15 free fermions in a polyomino of 15 squares

· · · A B C
D E F G · ·
H I J K · ·
L M N · · ·
O · · · · ·

A to O are unit squares. Spinless fermions fill the lowest 15 levels λₙ of the continuum −∇² in their union, which has hard walls. Bound each level and the total energy. Which particle numbers close a shell?

Bounds, including those on the gaps between levels, are rounded outwards (lower ones down, upper ones up). Gaps and percentages come from the printed bounds.

With area 15, the Li–Yau bound on the sum is 2π×15²/15 ≥ 94.24. Cutting the region into rectangles, and freeing each side that isn't entirely wall, lowers every level. A rectangle's levels are π² times the sum of (half-waves/length)² along x and y:

piece | size | hard on | levels/π²
A | 1×1 | left, top | (1/2)² + (1/2)² = 1/2; too high: (1/2)² + (3/2)² = 5/2
BC | 2×1 | right, bottom, top | (1/4)² + 1 = 17/16; too high: (3/4)² + 1 = 25/16
DEFHIJLMN | 3×3 | left, top | (1/6)² + (1/6)² = 1/18; (1/6)² + (1/2)² = 5/18; (1/2)² + (1/6)² = 5/18; (1/2)² + (1/2)² = 1/2; (1/6)² + (5/6)² = 13/18; (5/6)² + (1/6)² = 13/18; (1/2)² + (5/6)² = 17/18; (5/6)² + (1/2)² = 17/18; (1/6)² + (7/6)² = 25/18; (5/6)² + (5/6)² = 25/18; (7/6)² + (1/6)² = 25/18; too high: (1/2)² + (7/6)² = 29/18
GK | 1×2 | right, bottom | (1/2)² + (1/4)² = 5/16; (1/2)² + (3/4)² = 13/16; too high: (1/2)² + (5/4)² = 29/16
O | 1×1 | left, right, bottom | 1 + (1/2)² = 5/4; too high: 1 + (3/2)² = 13/4

Hard partitions raise every level:

piece | size | levels/π²
AGK | 1×3 | 1 + (1/3)² = 10/9; 1 + (2/3)² = 13/9; 1 + 1 = 2; too high: 1 + (4/3)² = 25/9
BC | 2×1 | (1/2)² + 1 = 5/4; 1 + 1 = 2; too high: (3/2)² + 1 = 13/4
DEFHIJLMN | 3×3 | (1/3)² + (1/3)² = 2/9; (1/3)² + (2/3)² = 5/9; (2/3)² + (1/3)² = 5/9; (2/3)² + (2/3)² = 8/9; (1/3)² + 1 = 10/9; 1 + (1/3)² = 10/9; (2/3)² + 1 = 13/9; 1 + (2/3)² = 13/9; (1/3)² + (4/3)² = 17/9; (4/3)² + (1/3)² = 17/9; 1 + 1 = 2; too high: (2/3)² + (4/3)² = 20/9
O | 1×1 | 1 + 1 = 2; too high: 1 + 2² = 5

Crouzeix–Raviart levels μₙ on triangles of diameter at most h give 1/λₙ ≤ 1/μₙ + (0.1893h)² (Liu). This proves λ₁₇ ≥ 19.3, which lets the Lehmann–Goerisch method turn 16 piecewise polynomial Ritz functions into lower bounds. Level by level, there are four lower bounds and two upper ones:

n | ≥ cut | ≥ enclosing 6×5 box | ≥ Liu | ≥ Lehmann | ≤ Ritz | ≤ partitioned
1 | 0.54 | 0.66 | 1.91 | 1.92555 | 1.92557 | 2.20
2 | 2.74 | 1.49 | 3.93 | 3.96065 | 3.96067 | 5.49
3 | 2.74 | 1.85 | 5.32 | 5.36007 | 5.36008 | 5.49
4 | 3.08 | 2.67 | 6.34 | 6.40643 | 6.40645 | 8.78
5 | 4.93 | 2.86 | 8.39 | 8.48601 | 8.48604 | 10.97
6 | 4.93 | 3.82 | 8.91 | 9.05978 | 9.05986 | 10.97
7 | 7.12 | 4.04 | 10.32 | 10.44349 | 10.44355 | 10.97
8 | 7.12 | 4.64 | 10.53 | 10.65332 | 10.65338 | 12.34
9 | 8.01 | 4.78 | 11.74 | 11.88029 | 11.88036 | 14.26
10 | 9.32 | 5.96 | 12.18 | 12.33093 | 12.33101 | 14.26
11 | 9.32 | 6.02 | 13.58 | 13.78841 | 13.78852 | 14.26
12 | 10.48 | 6.59 | 13.90 | 14.09092 | 14.09103 | 18.65
13 | 12.33 | 7.24 | 15.48 | 15.71786 | 15.71807 | 18.65
14 | 13.70 | 7.41 | 16.98 | 17.23219 | 17.23364 | 19.74
15 | 13.70 | 7.93 | 17.72 | 18.03464 | 18.03517 | 19.74

Below, bracketing sums the cut and partitioned columns, and the finer Liu row and the last row sum theirs. The other rows are separate runs. Rows with a polynomial degree use Lehmann–Goerisch and Ritz, on meshes that are plain or graded towards the re-entrant corners. Liu's totals are compared with the last upper bound.

method | size | total ≥ | total ≤ | gap/upper | time
bracketing | 5 and 4 pieces | 110 | 187 | 41% | –
Liu, h = 0.50 | 338 edges | 133.5 | – | 16% | 40 ms
Liu, h = 0.13 | 5672 edges | 157.2 | – | 1.4% | 0.6 s
degree 2 | 99 functions | no bound, as Ritz value 16 is 20.73 | 167.8 | – | 6 ms
degree 3 | 238 functions | 153.3 | 160.2 | 4.3% | 20 ms
degree 3, graded | 646 functions | 155.9 | 159.8 | 2.4% | 40 ms
degree 5, graded | 3016 functions | 159.3705 | 159.3734 | 0.0018% | 0.2 s

With λ₁₆ ≥ 18.56894, the lower bounds' mean spacing is 1.11. The widest proved gaps follow four particles (at least 2.07, or 1.9 spacings), one particle (at least 2.03, or 1.8 spacings) and twelve particles (at least 1.62, or 1.5 spacings). Even the narrowest, after seven particles, is at least 0.20, so all 15 levels are simple.